Testing a bound from the variance for a quartic single well

A particle on the line has H = −d²/dx² + V with V = 4x⁴ − 9x³ − x (ħ²/2m = 1). E₀ is its lowest energy. The state ψ = φ = e^(−2x²) has mean energy η and variance σ². Let C = η − σ. Prove or refute the claim E₀ ≥ C.

Bounds are rounded outwards (lower ones down, upper ones up), and in the proof C is rounded towards E₀. Gaps and percentages come from the rounded numbers as printed.

For ψ = φ = e^(−2x²), (H − 2)ψ = (4x⁴ − 9x³ − 16x² − x + 2)φ. Averaging over the normalized φ², x is Gaussian with mean 0 and variance 1/8, so ⟨x⟩ = 0, ⟨x²⟩ = 1/8, ⟨x³⟩ = 0, ⟨x⁴⟩ = 3/64, ⟨x⁵⟩ = 0, ⟨x⁶⟩ = 15/512, ⟨x⁷⟩ = 0 and ⟨x⁸⟩ = 105/4096. Then
  (ψ, (H − 2)ψ) = ⟨4x⁴ − 9x³ − 16x² − x + 2⟩ = 3/16 − 2 + 2 = 3/16
  ‖(H − 2)ψ‖² = ⟨16x⁸ − 72x⁷ − 47x⁶ + 280x⁵ + 290x⁴ − 4x³ − 63x² − 4x + 4⟩ = 105/256 − 705/512 + 435/32 − 63/8 + 4 = 4481/512
so η = 2 + 3/16 = 35/16 and σ² = 4481/512 − (3/16)² = 4463/512. So C = 35/16 − √(4463/512) = 35/16 − √8926/32 > −0.77. Some point of the spectrum lies within σ of η, but it need not be the lowest.

Take ψ = φ = e^(−2(x − 3/2)²), so that ψ′/φ = 6 − 4x. Averaging over the normalized φ², x is Gaussian with mean 3/2 and variance 1/8, so ⟨x⟩ = 3/2, ⟨x²⟩ = 19/8, ⟨x³⟩ = 63/16 and ⟨x⁴⟩ = 435/64. Then
  kinetic = ⟨16x² − 48x + 36⟩ = 38 − 72 + 36 = 2
  potential = ⟨4x⁴ − 9x³ − x⟩ = 435/16 − 567/16 − 3/2 = −39/4
and E₀ ≤ 2 − 39/4 = −31/4 = −7.75. That is less than C, so the claim is false.

A valid lower bound. For real W(x), integrating ‖ψ′ + Wψ‖² by parts gives H = A†A + U, with A = d/dx + W and U = V + W′ − W². As A†A ≥ 0, E₀ ≥ inf U, and a number lies under U if the difference can be written with no negative term. With W = bx² + a, U = (4 − b²)x⁴ − 9x³ − 2abx² + (2b − 1)x − a², and inf U is largest near a = −2.95 and b = 1.14. For W = 9x²/8 − 23/8,
  W′ = 9x/4 and W² = 81x⁴/64 − 207x²/32 + 529/64
  U = 175x⁴/64 − 9x³ + 207x²/32 + 5x/4 − 529/64
  U + 71/8 = 175x⁴/64 − 9x³ + 207x²/32 + 5x/4 + 39/64 = (175/64)(x² − 288x/175 − 1/5)² + (121/800)(x − 20/11)² + 31x²/5600 ≥ 0
so E₀ ≥ −71/8 > −8.88.

So −8.88 ≤ E₀ ≤ −7.75, a gap of 25% of the zero-point energy (4.58). Numerically (uncertified) E₀ ≈ −7.930. On the same scale the lower bound misses it by 21%, and the upper by 3.9%. C ≈ −0.765 lies above the numerical E₀ by 156% of that scale. The next level is near −0.608, against η ≈ 2.19.